A ring of 16 squares around 1/3 of a flux quantum

· · · · A
B C D E F
G ○ H I ·
J K L M ·
N O P · ·

A flux f = 1/3 threads the hole ○, and the lettered unit squares are field-free, with Neumann walls. Bound the lowest eigenvalue λ₁ of the continuum magnetic Laplacian.

Bounds, including those on the difference between two levels, are rounded outwards (lower ones down, upper ones up). Gaps and that difference come from the printed bounds.

For an upper bound, let ψ have constant modulus, and let its phase change only across the strips from the hole to the outside: C and G of length 1; HI and KO of length 2. They add like resistors, to Σ1/length = 3, so λ₁ ≤ (2π/3)²/(16×3) ≤ 0.0914.

From below, split ψ into its means on the squares and a remainder, which costs at least π². That gives 1/λ₁ ≤ 1/a + 1/π², where a is the lowest level of the squares' graph Laplacian, with the phase 2π/3 on JK and NO. Less 0.0368, that matrix has these Gaussian pivots:

square | neighbours | diagonal | pivot
A | F | 0.9632 | 0.963
B | C G | 1.9632 | 1.963
C | B D | 1.9632 | 1.454
D | C E H | 2.9632 | 2.275
E | D F I | 2.9632 | 2.524
F | A E | 1.9632 | 0.529
G | B J | 1.9632 | 1.205
H | D I L | 2.9632 | 2.356
I | E H M | 2.9632 | 1.518
J | G K N | 2.9632 | 2.100
K | J L O | 2.9632 | 2.487
L | H K M P | 3.9632 | 2.945
M | I L | 1.9632 | 0.661
N | J O | 1.9632 | 1.372
O | K N P | 2.9632 | 1.368
P | L O | 1.9632 | 0.00069

All 16 are positive, so a > 0.0368 and λ₁ ≥ 0.0366. On Crouzeix–Raviart triangles of diameter h:

h | edges | Liu's bound | linear Ritz | gap/Ritz | time
1 | 108 | 0.0405 | 0.0517 | 22% | 20 ms
1/2 | 408 | 0.0432 | 0.0477 | 9.4% | 30 ms
1/4 | 1584 | 0.0444 | 0.0463 | 4.1% | 70 ms
1/8 | 6240 | 0.04498 | 0.04568 | 1.5% | 0.3 s

Given Liu's bound on a higher level, Lehmann–Goerisch with quartic elements encloses two.

f | graph bound | given | λ₁ | λ₂ | strips' bound
1/10 | 0.00366 | λ₃ ≥ 0.537 | 0.004550 to 0.004551 | 0.2626 to 0.2627 | π²/1200 ≤ 0.00823
1/5 | 0.0142 | λ₃ ≥ 0.504 | 0.01773 to 0.01774 | 0.2456 to 0.2458 | π²/300 ≤ 0.0329
3/10 | 0.0305 | λ₃ ≥ 0.477 | 0.03777 to 0.03778 | 0.2196 to 0.2197 | 3π²/400 ≤ 0.0741
1/3 | 0.0366 | λ₃ ≥ 0.47 | 0.04532 to 0.04533 | 0.2100 to 0.2101 | π²/108 ≤ 0.0914
2/5 | 0.0485 | λ₃ ≥ 0.461 | 0.05990 to 0.05991 | 0.1917 to 0.1919 | π²/75 ≤ 0.132
9/20 | 0.0553 | λ₃ ≥ 0.457 | 0.06818 to 0.06819 | 0.1817 to 0.1818 | 27π²/1600 ≤ 0.167
1/2 | 0.0580 | λ₃ ≥ 0.455 | 0.07140 to 0.07141 | 0.1779 to 0.1780 | π²/48 ≤ 0.206

At f = 1/2 they avoid crossing by 0.106 to 0.107, and the lower quartic state has these probabilities, in percent and uncertified:

   ·    ·    ·    · 12.6
 0.2  1.9  5.8  9.1 11.5
 0.6    ○  7.1  8.6    ·
 3.3  5.3  7.3  8.5    ·
 5.0  6.0  7.2    ·    ·